A renormalized lower bound for a spin-½ chain with XYY, YYX and XZX terms

Each site n ∈ ℤ has a spin ½, with Pauli matrices Xₙ, Yₙ, Zₙ, and

H = Σₙ [XₙYₙ₊₁Yₙ₊₂ + YₙYₙ₊₁Xₙ₊₂ + 2 XₙZₙ₊₁Xₙ₊₂].

Bound the ground-state energy per site, e, by consistent marginals that a matrix-product tensor compresses.

Bounds are rounded outwards (lower ones down, upper ones up). Gaps come from the printed numbers.

Take the matrix-product state with A(↑) = [[−3, 3], [−3, −3]] and A(↓) = [[5, 1], [−1, −3]]. On the entries 11, 12, 22 of a symmetric M, its transfer map M → ΣAMAᵀ is [[34, −8, 10], [4, −16, −12], [10, 24, 18]], with leading eigenvalue 38.73. Contracting with the left and right fixed points [[0.689, 0.018], [0.018, 0.311]] and [[0.689, −0.018], [−0.018, 0.311]] (shown rounded) gives ⟨XₙYₙ₊₁Yₙ₊₂⟩ = −0.41708, ⟨YₙYₙ₊₁Xₙ₊₂⟩ = −0.41708 and ⟨XₙZₙ₊₁Xₙ₊₂⟩ = −0.86086, so e ≤ −2.5558. Bond dimension χ = 32 gives e ≤ −2.59108. The best product state found has −1.00000, which puts the correlation energy at about 1.59108. Gaps to −2.59108, in brackets below, are fractions of that.

Minimizing the energy over density matrices of a window whose left and right marginals agree gives e ≥ −2.829 on 3 sites (15%), −2.677 on 4 (5.4%), −2.5996 on 5 (0.54%), −2.5938 on 6 (0.17%) and −2.5932 on 7 (0.13%), the last in 3 s.

Beyond six sites, keep only ω = (1⊗W⊗1)ρ(1⊗W⊗1)ᵀ, of side 4χ², where W sends the inner spins to the product of their matrices: ↑↑ → [[0, −18], [18, 0]], ↑↓ → [[−18, −12], [−12, 6]], ↓↑ → [[−18, 12], [12, 6]], ↓↓ → [[24, 2], [−2, 8]], and so on. If R and L multiply in one more spin's matrix on the right and on the left, the next length's ω′ ⪰ 0 has tr_right ω′ = (1⊗R)ω(1⊗R)ᵀ and tr_left ω′ = (L⊗1)ω(L⊗1)ᵀ. The true state meets all these conditions whatever the tensor, so each entry below is a lower bound on e. A column ends when it stalls, closes the gap or grows costly.

sites | side of ρ | the tensor above | a χ = 3 tensor with energy −2.5877 | a χ = 4 tensor with energy −2.5899
8 | 256 | −2.5925 (0.089%), 0.2 s | −2.59209 (0.063%), 0.7 s | −2.59180 (0.045%), 4 s
12 | 4096 | −2.5924 (0.083%), 0.3 s | −2.59196 (0.055%), 2 s | −2.59169 (0.038%), 14 s
16 | 65536 | −2.5924 (0.083%), 0.5 s | −2.59196 (0.055%), 3 s | −2.59169 (0.038%), 26 s

Compression leaves a gap of 0.00061 at best in this table, 3.5 times smaller than the 0.00212 of seven full sites. A random χ = 2 tensor gives −2.5926 (0.096%) on 12 sites. Altogether −2.59169 ≤ e ≤ −2.59108. The lower bound comes from the table's entry for 16 sites and χ = 4, and the upper from the state with χ = 32, by separate certificates that are not printed.

uncertified mean | optimum on 16 sites, χ = 4 | a trial state of large χ
XₙYₙ₊₁Yₙ₊₂ | −0.4253 | −0.4244
YₙYₙ₊₁Xₙ₊₂ | −0.4253 | −0.4244
XₙZₙ₊₁Xₙ₊₂ | −0.8705 | −0.8712